The second electron miniband of an InAs/InP superlattice with six layers in 37 nm

At zero in-plane momentum, an electron's envelope u(z) has H = −(d/dz) p (d/dz) + V, with p = (38.1/m) meV nm² for a relative mass m. These model layers repeat without end:

layer | material | d (nm) | V (meV) | m
1 | InP | 2.5 | 600 | 0.08
2 | InAs | 10 | 0 | 0.023
3 | InP | 2 | 600 | 0.08
4 | InAs | 10 | 0 | 0.023
5 | InP | 2.5 | 600 | 0.08
6 | InAs | 10 | 0 | 0.023

Enclose miniband 2 for all Bloch vectors, in meV.

All bounds are rounded outwards (lower ones down, upper ones up). Widths, gaps and percentages come from the printed bounds.

A free (Neumann) cut lets u jump, so it can only lower the levels. A hard (Dirichlet) one forces u = 0, and can only raise them. Neither leaves any dependence on the Bloch vector. Cutting all six interfaces leaves boxes with levels V + p(jπ/d)², from j = 0 if free and j = 1 if hard. Here p ≈ 476.3, 1657, 476.3, 1657, 476.3, 1657 and pπ²/d² ≈ 752.1, 163.5, 1175, 163.5, 752.1, 163.5. Rounded outwards, the free levels start 0, 0, 0 and the hard ones 164, 164, 164.

Cutting through the middles of layers 1, 3 and 5 leaves three wells.

between layers | lowest free levels ≥ | lowest hard levels ≤
1 and 3 | 58.0, 262.5 | 73.2, 320.1
3 and 5 | 58.0, 262.5 | 73.2, 320.1
5 and 1 | 59.8 | 71.2, 312.7

Sorted, these put miniband 2 in [58.0, 73.2] and miniband 3 above 59.8, which doesn't separate them.

Each level is certified by a count. A layer's solution with end values u and w gives ⟨H − E⟩ = a(u² + w²) − 2buw, where q = √(|E − V|/p), a = pq cot qd and b = pq/sin qd (hyperbolic if E < V). Adding these forms gives an exact Schur complement, a cyclic matrix in which neighbouring interfaces couple by −b (the last by +b if u is antiperiodic). So the levels below E number Σ ⌊qd/π⌋, over layers with E > V, plus that matrix's negative pivots (Wittrick–Williams).

By Floquet theory the bottom of miniband 2 is the second antiperiodic level. At E = 62.9, with p and q unrounded in the later columns:

layer | E − V | q | qd | a | b
1 | −537.1 | 1.0620 | 2.655 | 510.79 | 71.47
2 | 62.9 | 0.1949 | 1.949 | −128.11 | 347.29
3 | −537.1 | 1.0620 | 2.124 | 520.43 | 122.69
4 | 62.9 | 0.1949 | 1.949 | −128.11 | 347.29
5 | −537.1 | 1.0620 | 2.655 | 510.79 | 71.47
6 | 62.9 | 0.1949 | 1.949 | −128.11 | 347.29

From the interface before layer 1, the diagonal is 382.68, 382.68, 392.32, 392.32, 382.68, 382.68 and the corner entry 347.29. These rounded entries have pivots 383, 369, 65.8, 163, −355, 2.0, of the same signs as the exact ones, so the count is 0 + 1 = 1 and the bottom is above 62.9.

The top of miniband 2 is the second periodic level. At E = 67.5:

layer | E − V | q | qd | a | b
1 | −532.5 | 1.0574 | 2.644 | 508.71 | 71.99
2 | 67.5 | 0.2019 | 2.019 | −160.63 | 370.97
3 | −532.5 | 1.0574 | 2.115 | 518.47 | 123.32
4 | 67.5 | 0.2019 | 2.019 | −160.63 | 370.97
5 | −532.5 | 1.0574 | 2.644 | 508.71 | 71.99
6 | 67.5 | 0.2019 | 2.019 | −160.63 | 370.97

From the interface before layer 1, the diagonal is 348.08, 348.08, 357.84, 357.84, 348.08, 348.08 and the corner entry −370.97. These rounded entries have pivots 348, 333, −55.2, 633, 131, −2.4, of the same signs as the exact ones, so the count is 0 + 2 = 2 and the top is below 67.5.

Bisecting on the same count gives the levels for each choice of cut:

cut at | bottom ≥ | top ≤ | excess over the last row's width | time
every interface | 0 | 164 | 3561% | –
every barrier | 58.0 | 73.2 | 239% | 0.3 s
middle of layer 1 only | 62.42 | 68.02 | 25% | 86 ms on average
middle of layer 2 only | 61.71 | 67.98 | 40% | –
middle of layer 3 only | 60.49 | 70.00 | 112% | –
middle of layer 4 only | 61.71 | 67.98 | 40% | –
middle of layer 5 only | 62.42 | 68.02 | 25% | –
middle of layer 6 only | 62.96 | 70.00 | 57% | –
no cut | 62.96 | 67.44 | – | 0.1 s

With no cut, the bottom is also at most 62.97 and the top at least 67.43, so the width lies in [4.46, 4.48]. Miniband 1 ends in [60.49, 60.50], so the gap below lies in [2.46, 2.48]. Miniband 3 starts in [69.99, 70.00], so the gap above lies in [2.55, 2.57].